Weighted Anderson clusters for the spin-1 Heisenberg ladder with second-neighbour leg bonds

Each cell n ∈ ℤ has spins aₙ and bₙ of length 1 (ħ = 1), and

H = Σₙ [−aₙ·aₙ₊₁ − bₙ·bₙ₊₁ + aₙ·bₙ + aₙ·aₙ₊₂ + bₙ·bₙ₊₂].

Bound the ground-state energy per cell, e, by sharing each coupling among its copies in a finite cluster, equally and then optimally.

Gaps come from the printed, rounded bounds.

If the translates of K add up to H, then e is at least K's lowest level. All bounds are verified and rounded outwards. On the consecutive sites a₁, b₁, a₂, b₂, a₃, b₃ (written a₁…b₃), equal shares give

K = −(1/2) (a₁·a₂ + a₂·a₃ + b₁·b₂ + b₂·b₃) + (1/3) (a₁·b₁ + a₂·b₂ + a₃·b₃) + a₁·a₃ + b₁·b₃.

The lowest sectors of K begin at −5.0495 for total spin 0 (15 multiplets), −4.710 for 1 (36), −4.215 for 2 (40) and −3.700 for 3 (29). So e ≥ −5.050.

The lowest multiplet has ⟨a₁·b₁⟩ = −1.03, ⟨a₂·b₂⟩ = −1.97 and ⟨a₃·b₃⟩ = −1.03. To first order, moving part of a positive coupling to a copy with a higher mean raises the level. Optimizing and rounding gives

K = −0.5 a₁·a₂ − 0.5 a₂·a₃ − 0.5 b₁·b₂ − 0.5 b₂·b₃ + 0.5 a₁·b₁ + 0.5 a₃·b₃ + a₁·a₃ + b₁·b₃.

The lowest sectors of K begin at −4.7821 for total spin 0, −4.752 for 1, −4.691 for 2 and −4.359 for 3. So e ≥ −4.783. This cluster's −4.761 in the table below uses the shares before rounding.

Matrix-product states of bond dimension χ give e ≤ −3.302 (χ = 2), −3.550 (χ = 4), −3.719 (χ = 8), −3.808 (χ = 16), −3.850 (χ = 32) and −3.890 (χ = 48). For 6 of the 8 clusters tried, picked by their results, the table has the lower bound with equal shares, that level's total spin, and the bound with optimized shares. A gap is the distance to −3.890 as a fraction of |e| ≈ 3.890.

cluster | spins | states | equal shares | total spin | gap | optimized | gap | time
a₁…b₃ | 6 | 729 | −5.050 | 0 | 30% | −4.761 | 22% | 0.07 s
a₁…a₄ | 7 | 2187 | −4.846 | 1 | 25% | −4.737 | 22% | 0.2 s
a₁…b₄ | 8 | 6561 | −4.944 | 0 | 27% | −4.731 | 22% | 1 s
b₁…a₅ | 8 | 6561 | −4.813 | 0 | 24% | −4.682 | 20% | 0.4 s
a₁…a₅ | 9 | 19683 | −4.606 | 1 | 18% | −4.381 | 13% | 2 s
b₁…b₅ | 9 | 19683 | −4.606 | 1 | 18% | −4.381 | 13% | 2 s

So −4.381 ≤ e ≤ −3.890. The lower bound comes from the row a₁…a₅, by a separate certificate that is not printed. On a₁…a₄ optimizing gains 0.109. With the rest kept equal, reweighting aₙ·aₙ₊₁ and bₙ·bₙ₊₁ alone recovers 83% of the unrounded gain; aₙ·bₙ and aₙ·aₙ₊₂ alone, 34% (separate gains need not add up).

On b₁…b₅, the rounded shares below, listed from left to right, prove e ≥ −4.383. This cluster's −4.381 in the table above uses the shares before rounding. At the optimum, some state of the lowest level gives all copies of a term one mean. The means are uncertified.

term | copies' means at equal shares | new shares | common mean at the optimum | trial state
aₙ·aₙ₊₁ | 0.54, −0.43, 0.56 | −0.16, −0.51, −0.33 | 0.123 | 0.191
bₙ·bₙ₊₁ | 0.15, 0.24, −0.19, 0.55 | −0.2, −0.27, −0.29, −0.24 | 0.210 | 0.191
aₙ·bₙ | −1.21, −1.11, −1.29, −1.24 | 0.06, 0.66, 0.04, 0.24 | −1.244 | −1.344
aₙ·aₙ₊₂ | −1.60, −1.59 | 0.19, 0.81 | −1.567 | −1.082
bₙ·bₙ₊₂ | −1.30, −1.59, −1.28 | 0.49, 0.02, 0.49 | −1.237 | −1.082

With coupling J on aₙ·bₙ, aₙ·aₙ₊₂ and bₙ·bₙ₊₂, the cluster a₁…b₃ has these rounded best shares. The upper bounds use χ ≤ 16.

J | equal-share bound | shares of aₙ·aₙ₊₁ | bₙ·bₙ₊₁ | aₙ·bₙ | e ≥ | e ≤
0.25 | −1.894 | −0.5, −0.5 | −0.5, −0.5 | 0.02, 0.21, 0.02 | −1.867 | −1.826
0.5 | −2.696 | −0.5, −0.5 | −0.5, −0.5 | 0.28, −0.06, 0.28 | −2.608 | −2.223
1.5 | −7.508 | −0.5, −0.5 | −0.5, −0.5 | 0.75, 0, 0.75 | −7.059 | −5.617
2 | −9.982 | −0.5, −0.5 | −0.5, −0.5 | 1, 0, 1 | −9.360 | −7.445